Choosing moments to bound the energy of a nine-site piece of the triangular lattice in the attractive Hubbard model

The sites, with one orbital each, lie on a triangular grid:

     1
       2   3   4
 5   6       7
   8   9

The 11 nearest-neighbour bonds are 1–2–3–4, 5–6, 8–9, 2–6, 3–7, 4–7, 5–8, 6–8 and 6–9. The Hamiltonian is H = −t Σ hᵢⱼ + U Σ nᵢ↑nᵢ↓, where hᵢⱼ = Σσ (c†ᵢσ cⱼσ + h.c.) hops along a bond. Here t = −1 and U = −2, so energies are in units of |t|.

E₀ is the lowest energy of this finite lattice model with eight electrons. Which of 11 families of constraints raise a lower bound on it most?

Bounds are rounded outwards (lower ones down, upper ones up), and in the table of candidates, shares between 1.5% and 2% are rounded down. Unless stated otherwise, gaps and percentages come from the printed numbers.

The one-electron levels are −2.078, −1.463, −1 (twice), −0.422, 0, 1.045, 2.162 and 2.756, so eight free electrons close a shell below a gap of 0.578, at a total of −11.08. With the interaction, the best determinant found gives E₀ ≤ −15.40651, and a Lanczos vector of spin 0 over 15,876 determinants gives E₀ ≤ −15.79365. Their difference, 0.38714, serves as the correlation energy.

A ground state makes the matrix ⟨A†B⟩ positive semidefinite for A, B in any list of operators, and has ⟨A†(Σnᵢ − 8)⟩ = 0, so the least ⟨H⟩ under these conditions is a lower bound. The first list has 1, cᵢσ, nᵢ, nᵢ↑nᵢ↓, cᵢ↑cᵢ↓, the spins Sᵢ and their adjoints. Averaging over spin rotations and the four permutations of the sites that preserve H leaves 173 unknown moments, and the bound is −19.08199, which up to rounding is the free value plus U for four pairs. No state has the optimal moments found. They make site 4 empty, single and double with probabilities p₀ = 0.396, p₁ = 0.000 and p₂ = 0.604, for which Cauchy–Schwarz limits √(⟨h₃₄⟩² + ⟨h₄₇⟩²) to √(8p₁)(√p₀ + √p₂) = 0.00, yet they have √(0.931² + 1.586²) = 1.84.

At site 2 the equations of motion are
  [c₂↑, H] = c₁↑ + c₃↑ + c₆↑ − 2n₂↓c₂↑,
  [n₂↓c₂↑, H] = −2n₂↓c₂↑ + (n₂↓c₁↑ − S⁻₂c₁↓ + c†₁↓c₂↑c₂↓) + (n₂↓c₃↑ − S⁻₂c₃↓ + c†₃↓c₂↑c₂↓) + (n₂↓c₆↑ − S⁻₂c₆↓ + c†₆↓c₂↑c₂↓).
They suggest some of these 11 candidates, each taken together with adjoints, spin-rotated images and i ↔ j:
- Hubbard operators: nᵢ↓cᵢ↑ on the 9 sites
- bond hops: c†ᵢσ cⱼσ′ on the 11 bonds
- bond pairs: cᵢσ cⱼσ′ on the 11 bonds
- spin-dressed electrons: Sᶻᵢcⱼ↑ + S⁻ᵢcⱼ↓ on the 11 bonds
- charge-dressed electrons: nᵢcⱼ↑ on the 11 bonds
- pair-dressed holes: c†ⱼ↓cᵢ↑cᵢ↓ on the 11 bonds
- spin twists: Sᵢ×Sⱼ on the 11 bonds
- distant spin dressings: Sᶻᵢcₖ↑ + S⁻ᵢcₖ↓ on the 9 pairs i, k two bonds apart
- distant pair dressings: c†ₖ↓cᵢ↑cᵢ↓ on the 9 pairs i, k two bonds apart
- two-site density matrices: ρ ⪰ 0 on the 11 bonds
- stationarity conditions: ⟨[H, A†B]⟩ = 0, true of any eigenstate, for A and B of the form cᵢ↑ or nᵢ↓cᵢ↑

Each round tries every candidate left. The table gives the share of the remaining gap that it closes, and the best is kept. A row ends when its family is kept. We stop after six rounds. Figures for sets whose bounds aren't printed use unrounded values.

candidate | round 1 | round 2 | round 3 | round 4 | round 5 | round 6
Hubbard operators | 89%
bond hops | 85% | 32% | 6% | 1% | 1% | 0.4%
bond pairs | 0% | 0% | 0% | 0.2% | 1.6% | 0%
spin-dressed electrons | 55% | 52% | 56% | 58%
charge-dressed electrons | 0% | 66%
pair-dressed holes | 0% | 37% | 57%
spin twists | 0% | 0% | 0% | 0% | 0% | 0%
distant spin dressings | 16% | 13% | 19% | 15% | 39%
distant pair dressings | 0% | 16% | 25% | 25% | 34% | 43%
two-site density matrices | 43% | 15% | 1% | 0.1% | 1% | 1%
stationarity conditions | 0% | 2% | 1% | 2% | 29% | 22%

round | added | moments | largest block | seconds for the kept set | E₀ ≥ | gap/correlation energy
1 | Hubbard operators | 240 | 14 | 0.07 | −16.16515 | 96%
2 | charge-dressed electrons | 495 | 29 | 0.2 | −15.91997 | 33%
3 | pair-dressed holes | 881 | 44 | 0.6 | −15.84847 | 14%
4 | spin-dressed electrons | 1392 | 59 | 1.9 | −15.81687 | 6.0%
5 | distant spin dressings | 1922 | 72 | 3.5 | −15.80793 | 3.7%
6 | distant pair dressings | 2429 | 85 | 5.2 | −15.80174 | 2.1%

The charge-dressed electrons work together with the Hubbard operators: they raise the bound by under 0.001 in round 1, but by 0.24518 in round 2. Once the Hubbard operators are in, the gain from bond hops falls from 2.792 to 0.119. Leaving one family out of the final set multiplies its gap by 26 (Hubbard operators), 6.1 (charge-dressed electrons), 3.3 (pair-dressed holes), 4.1 (spin-dressed electrons), 1.89 (distant spin dressings) and 1.77 (distant pair dressings).

Here are some uncertified moments of the optima found, beside the symmetry-averaged trial state's. Spin correlations are left out where the energy needn't fix them yet.

moment | round 1 | round 2 | round 6 | trial state
⟨n₁⟩ | 0.275 | 0.163 | 0.095 | 0.088
⟨n₂⟩ | 0.726 | 0.688 | 0.608 | 0.600
⟨n₃⟩ | 1.079 | 1.129 | 1.174 | 1.180
⟨n₄⟩ | 1.073 | 1.182 | 1.213 | 1.216
⟨n₅⟩ | 0.631 | 0.556 | 0.526 | 0.523
⟨n₁↑n₁↓⟩ | 0.083 | 0.035 | 0.012 | 0.009
⟨n₂↑n₂↓⟩ | 0.214 | 0.178 | 0.140 | 0.136
⟨n₃↑n₃↓⟩ | 0.399 | 0.393 | 0.401 | 0.402
⟨n₄↑n₄↓⟩ | 0.420 | 0.440 | 0.440 | 0.440
⟨n₅↑n₅↓⟩ | 0.208 | 0.152 | 0.126 | 0.123
⟨h₁₂⟩ | −0.741 | −0.586 | −0.452 | −0.438
⟨h₂₃⟩ | −1.064 | −1.109 | −1.113 | −1.112
⟨h₂₆⟩ | −0.948 | −1.036 | −1.033 | −1.032
⟨h₃₄⟩ | −0.923 | −0.948 | −0.976 | −0.980
⟨h₄₇⟩ | −1.257 | −1.386 | −1.444 | −1.450
⟨S₁·S₂⟩ | – | – | −0.024 | −0.022
⟨S₂·S₃⟩ | – | – | −0.091 | −0.092
⟨S₂·S₆⟩ | – | – | −0.081 | −0.082
⟨S₃·S₄⟩ | – | – | −0.079 | −0.080

The mean occupations per one-electron orbital, each rounded on its own, are:

level | round 1 | round 2 | round 6 | trial state
−2.078 | 1.943 | 1.950 | 1.925 | 1.924
−1.463 | 1.884 | 1.889 | 1.893 | 1.895
−1.000 | 1.747 | 1.881 | 1.943 | 1.950
−0.422 | 0.397 | 0.200 | 0.130 | 0.121
0.000 | 0.215 | 0.090 | 0.058 | 0.053
1.045 | 0.035 | 0.046 | 0.034 | 0.033
2.162 | 0.018 | 0.039 | 0.043 | 0.043
2.756 | 0.014 | 0.024 | 0.030 | 0.030

With the multipliers checked in interval arithmetic, the families kept give −15.80174 ≤ E₀ ≤ −15.79365. For other values of U, here is the bracket with the first list and Hubbard operators, and the share of it that one more family closes.

U | −8 | 1 | 2 | 4 | 8 | 16
E₀ ≤ | −35.259 | −9.199 | −7.719 | −6.041 | −4.527 | −3.606
E₀ ≥ | −36.289 | −9.491 | −8.602 | −7.620 | −6.649 | −5.926
bond hops | 21% | 49% | 38% | 28% | 21% | 13%
bond pairs | 0% | 11% | 5% | 3% | 1% | 0%
spin-dressed electrons | 26% | 82% | 70% | 63% | 63% | 65%
charge-dressed electrons | 62% | 42% | 22% | 22% | 31% | 46%
pair-dressed holes | 34% | 26% | 12% | 6% | 3% | 2%
spin twists | 0% | 0% | 0% | 0% | 0% | 0%
distant spin dressings | 4% | 23% | 16% | 20% | 17% | 17%
distant pair dressings | 4% | 9% | 3% | 4% | 2% | 1%
two-site density matrices | 20% | 25% | 24% | 27% | 41% | 62%
stationarity conditions | 1% | 3% | 1% | 1% | 1% | 1%